Bottom of the lowest band, from local energies, in a simple cubic lattice with space group P4̄3m

A particle in the infinite continuum has H = −∇² + V, where

V = 0.5 C₁ + 0.6 C₂
C₁ = cos x + cos y + cos z
C₂ = sin x sin y sin z

Lengths are in units of a/2π and energies of (2πħ/a)²/2m, for a cube of side a. Reciprocal vectors G = (h, j, l) have integer entries, and |G|² = h² + j² + l². Bound the least energy E₀, which is measured from V's mean. “+ cyclic” adds the two images, under x → y → z → x, of all the terms before it in its sum.

Bounds are rounded outwards (lower ones down, upper ones up). Percentages come from the printed numbers.

Term by term V ≥ −(0.5×3 + 0.6×1) = −2.1, and subdividing the cell proves V ≥ v = −1.51. To improve on E₀ ≥ −1.51, write H = (∇ + ∇S)†·(∇ + ∇S) + ε, with S real and periodic. Here ε = V + ∇²S − |∇S|² is the local energy of exp(−S). The first term is nonnegative and annihilates exp(−S), so min ε ≤ E₀ ≤ max ε (Barta).

Build S from C₁ and C₂. Each symmetrized wave C below has −∇²C = tC, so its coefficient in ∇Cᵢ·∇Cⱼ is that in CᵢCⱼ times (tᵢ + tⱼ − t)/2.

wave | t | size at most
C₁ | 1 | 3
C₂ | 3 | 1
C₃ = cos(x + y) + cos(x − y) + cyclic | 2 | 6
C₄ = cos 2x + cos 2y + cos 2z | 4 | 3
C₅ = sin 2x sin y sin z + cyclic | 6 | 3
C₆ = cos(2x + 2y) + cos(2x − 2y) + cyclic | 8 | 6
C₇ = cos 2x cos 2y cos 2z | 12 | 1

C₁² = 3/2 + C₃ + (1/2) C₄, so |∇C₁|² = 3/2 − (1/2) C₄
C₁C₂ = (1/2) C₅, so ∇C₁·∇C₂ = −(1/2) C₅
C₂² = 1/8 − (1/8) C₄ + (1/16) C₆ − (1/8) C₇, so |∇C₂|² = 3/8 − (1/8) C₄ − (1/16) C₆ + (3/8) C₇

For S = s₁C₁ + s₂C₂, ε has mean −1.5 s₁² − 0.375 s₂², and its terms include C₁ times 0.5 − s₁ and C₂ times 0.6 − 3 s₂.

The coefficients 0.5 and 0.2 would make ∇²S cancel V. Tuned for a term-by-term estimate, S = 0.4 C₁ + 0.2 C₂ gives
ε = −0.255 + 0.1 C₁ + 0.085 C₄ + 0.08 C₅ + 0.0025 C₆ − 0.015 C₇.
The waves add up to at most 0.8250 in size, so E₀ ≥ −1.080.

Tuned for the true minimum, S = 0.35 C₁ + 0.15 C₂ gives
ε = −0.1921875 + 0.15 C₁ + 0.15 C₂ + 0.0640625 C₄ + 0.0525 C₅ + 0.00140625 C₆ − 0.0084375 C₇.
At (π/2, π/2, 3π/2), ε ≈ −0.518, and subdivision proves −0.539 ≤ ε ≤ 0.46 everywhere.

Since min ε is concave in S, it can be maximized numerically, and then proved by subdivision. The listed waves join S in order of their terms' sizes in the last ε above. The shortfall is measured from the upper end of −0.3521 ≤ E₀ ≤ −0.3520, which Ritz's method and a Schur complement give in 801 fully symmetric functions (the ground state is positive, so it has that symmetry).

waves in S | rounded coefficients of C₁, C₂ | E₀ ≥ | relative shortfall | time
C₁ and C₂ | 0.34, 0.15 | −0.535 | 52% | 60 ms
+ C₄, C₅ | 0.44, 0.19 | −0.403 | 14% | 0.2 s
+ C₃, C₆, C₇ | 0.44, 0.18 | −0.395 | 12% | 0.7 s
+ 7 more from the previous row's ε | 0.46, 0.20 | −0.364 | 3.4% | 0.7 s

Add one wave to C₁ and C₂ and optimize again. C₃ with a rounded coefficient of −0.033 gives E₀ ≥ −0.524 (removing 6.0% of the shortfall), C₄ with 0.015 gives −0.464 (39%), C₅ with 0.0064 gives −0.516 (10%), C₆ with −0.0017 gives −0.506 (16%) and C₇ with 0.0044 gives −0.519 (8.7%).

Second-order perturbation theory gives −0.5²×(3/2)/1 − 0.6²×(1/8)/3 ≈ −0.3900, which is provably too low, by about 11% of |E₀|.